Grand potential of free fermions on the corner-sharing octahedral lattice at T = 1

The infinite corner-sharing octahedral lattice has sites A, B and C in each cell (r₁,r₂,r₃). The bonds are A–B, A–B(−1,0,0), A–B(0,0,−1), A–B(−1,0,−1), A–C, A–C(0,−1,0), A–C(0,0,−1), A–C(0,−1,−1), B–C, B–C(1,0,0), B–C(0,−1,0), B–C(1,−1,0) and their translates, where a bare letter means cell 0. Spinless fermions hop with the one-particle matrix h, whose elements are −1 on every bond, at zero chemical potential. With Boltzmann's constant 1, bound W = −T ln 2 − Ω, where Ω is the grand potential per site.

Bounds are rounded outwards (lower ones down, upper ones up), and the gaps between them come from the printed numbers.

Over h's eigenvalues ε, Ω = ⟨ε⟩/2 − T⟨ln 2cosh(ε/2T)⟩. So W is the mean of g(x) = ln cosh((1/2)√x) over the spectrum of x = h². As a sum of T ln(1 + x/ν²) over Matsubara frequencies ν, g has derivatives of alternating sign. The largest absolute row sum of h is 8, so x ≤ 64.

Summing the squares in a row of hᵏ gives the diagonal of h²ᵏ.
h²: 8×1² = 8; h⁴: 8² + 2×4² + 12×2² + 24×1² = 168; h⁶: 8×21² + 16² + 6×8² + 16×6² + 16×5² + 12×4² + 8×2² + 40×1² = 5408; h⁸: 168² + 2×104² + 8×90² + 4×76² + 16×51² + 8×46² + 4×28² + 16×24² + 2×20² + 8×16² + 32×13² + 4×10² + 8×8² + 32×6² + 16×3² + 16×2² + 56×1² = 219240.

For k = 0, 1, …, the moments mₖ = ⟨xᵏ⟩ begin 1, 8, 168, 5408, 219240, 10022208, 490201600, 25030642176. The means of (64 − x)xᵏ begin 56, 344, 5344, 126872, 4009152, 151219712.

A Gauss, Radau or Lobatto rule replaces the spectrum by a few weighted nodes with the same moments up to order K, fixing none, one or both ends of x's range as nodes. The others are the roots of a polynomial that is orthogonal under the weight which vanishes at those ends. The rule integrates a Hermite interpolant of g, whose remainder has one sign, so rules with a node at 0 give lower bounds and the others upper bounds.
K = 1: Lobatto gives (7/8) g(0) + (1/8) g(64), so W ≥ 0.413.
   Gauss gives g(8), so W ≤ 0.779.
K = 2: Radau gives (13/21) g(0) + (8/21) g(21), so W ≥ 0.612.
   Radau gives (392/405) g(43/7) + (13/405) g(64) ≈ 0.607 + 0.106, so W ≤ 0.713.
K = 3: Lobatto gives 0.5290 g(0) + 0.4569 g(668/43) + 0.01410 g(64) ≈ 0 + 0.5925 + 0.0466, so W ≥ 0.639.
   Gauss, from the roots of 13x² − 508x + 1880, gives 0.8746 g(4.139) + 0.1254 g(34.94) ≈ 0.391 + 0.284, so W ≤ 0.675.
K = 4: Radau, from the roots of 235x² − 13209x + 118529, gives 0.4416 g(0) + 0.5069 g(11.21) + 0.05151 g(45.00) ≈ 0 + 0.5147 + 0.1371, so W ≥ 0.651.
   Radau, from the roots of 2827x² − 82289x + 235713, gives 0.8026 g(3.221) + 0.1894 g(25.89) + 0.007992 g(64) ≈ 0.2873 + 0.3517 + 0.0264, so W ≤ 0.666.
K = 5: Lobatto, from the roots of 235713x² − 10955380x + 83256311, gives 0.4041 g(0) + 0.51630 g(9.5702) + 0.07506 g(36.91) + 0.004508 g(64) ≈ 0 + 0.46363 + 0.17615 + 0.01491, so W ≥ 0.6546.
   Gauss, from the roots of 52337x³ − 3635228x² + 53495295x − 100282552, gives 0.68918 g(2.1903) + 0.27917 g(17.620) + 0.03165 g(49.65) ≈ 0.17363 + 0.39658 + 0.08960, so W ≤ 0.6599.

Gaps are relative to the last row's midpoint, W ≈ 0.657, and some odd K are skipped.
K | W ≥ | W ≤ | gap/W
6 | 0.6562 | 0.6584 | 0.33%
7 | 0.65674 | 0.65760 | 0.13%
8 | 0.65702 | 0.65738 | 0.055%
10 | 0.657158 | 0.657222 | 0.0097%
12 | 0.657180 | 0.657193 | 0.0020%
14 | 0.6571850 | 0.6571873 | 0.00035%
These rules and 14 exact moments took 0.4 s. The high-temperature series begins 1 − 7/8 + 169/90 − 1479/256 ≈ −3.775, with growing terms from the second on. Over a range of T, K = 8 gives:
T | W ≥ | W ≤
4 | 0.237874 | 0.237875
2 | 0.425177 | 0.425179
1 | 0.65702 | 0.65738
1/2 | 0.8533 | 0.8620
1/4 | 0.970 | 1.006

Now reverse the hopping's sign on the A–C(0,−1,−1) bonds.
At A and C, h²: 8×1² = 8; h⁴: 8² + 10×2² + 24×1² = 128; h⁶: 4×19² + 17² + 2×13² + 9² + 8² + 2×6² + 4×5² + 16×4² + 8×3² + 18×2² + 44×1² = 2832.
At B, h²: 8×1² = 8; h⁴: 8² + 2×4² + 8×2² + 24×1² = 152; h⁶: 8×19² + 8² + 8×5² + 16×4² + 8×3² + 20×2² + 40×1² = 3600.
The moments become 1, 8, 136, 3088, 253240/3, 2613488, …, first differing at m₂. With the same K for both models, it takes K = 4 to prove that this lowers Ω, by W ≥ 0.675 against the old bound, W ≤ 0.666.